A waveguide of width 4 with one bulge

x | 0 | 6 | 12 | 14 | 17
ceiling | 4 | 3 | 3 | 6 | 6
floor | 0 | 1 | 0 | 1 | 2

Two hard walls run straight between these heights, and level beyond them. Bound the eigenvalues λₙ of −∇² below the continuum.

Bounds are rounded outwards (lower ones down, upper ones up).

The continuum's edge is π²/16 = 0.6168503. A cross-section of width w costs at least V = π²/w², so the lowest level of −f″ + Vf is a lower bound. Trial states f(x) times the local transverse ground state instead see W = V + (π²(a² + ab + b²)/3 + (a − b)²/4)/w², where a and b are the floor's and ceiling's slopes. So every level of −f″ + Wf is an upper bound (Born–Huang).

x | w | a, b | Ww²
0 to 6 | 4 to 2 | 1/6, −1/6 | 109π²/108 + 1/36 = 9.989
6 to 12 | 2 to 3 | −1/6, 0 | 109π²/108 + 1/144 = 9.968
12 to 14 | 3 to 5 | 1/2, 3/2 | 25π²/12 + 1/4 = 20.81
14 to 17 | 5 to 4 | 1/3, 0 | 28π²/27 + 1/36 = 10.26

At the energy edge − κ², the solution that decays on the left starts with f′/f = κ. By Sturm, a level lies lower exactly if f has a node or ends with f′/f < −κ. In unit steps, integrate with each step's least V at κ = 0.22, and with its largest W at κ = 0. The integration carries unrounded values.

to x | w there | least V | f′/f | largest W | f′/f
1 | 11/3 | 0.617 | 0.220 | 0.743 | 0.121
2 | 10/3 | 0.734 | 0.312 | 0.899 | 0.342
3 | 3 | 0.888 | 0.469 | 1.110 | 0.592
4 | 8/3 | 1.097 | 0.657 | 1.405 | 0.830
5 | 7/3 | 1.388 | 0.859 | 1.835 | 1.070
6 | 2 | 1.813 | 1.085 | 2.497 | 1.350
7 | 13/6 | 2.102 | 1.225 | 2.492 | 1.368
8 | 7/3 | 1.813 | 1.127 | 2.123 | 1.239
9 | 5/2 | 1.579 | 1.021 | 1.831 | 1.116
10 | 8/3 | 1.388 | 0.923 | 1.595 | 1.006
11 | 17/6 | 1.229 | 0.834 | 1.402 | 0.905
12 | 3 | 1.097 | 0.750 | 1.242 | 0.813
13 | 4 | 0.617 | 0.459 | 2.312 | 1.258
14 | 5 | 0.395 | 0.185 | 1.301 | 0.895
15 | 14/3 | 0.395 | 8×10⁻⁵ | 0.471 | 0.382
16 | 13/3 | 0.453 | −0.120 | 0.547 | 0.223
17 | 4 | 0.526 | −0.186 | 0.641 | 0.203

The first ends above −0.22 with no node, so no level is below 0.5684. The second fails to show binding. These and finer steps give these levels, where with V only the first is a bound:

step | levels with V | with W
1 | 0.5726 | unbound
1/4 | 0.5972 | unbound
1/32 | 0.6039 | unbound

Neumann cuts at x = 0 and 17 leave level 1 at or above 0.6493, so no level lies below the edge. The stepped V also has one spurious level.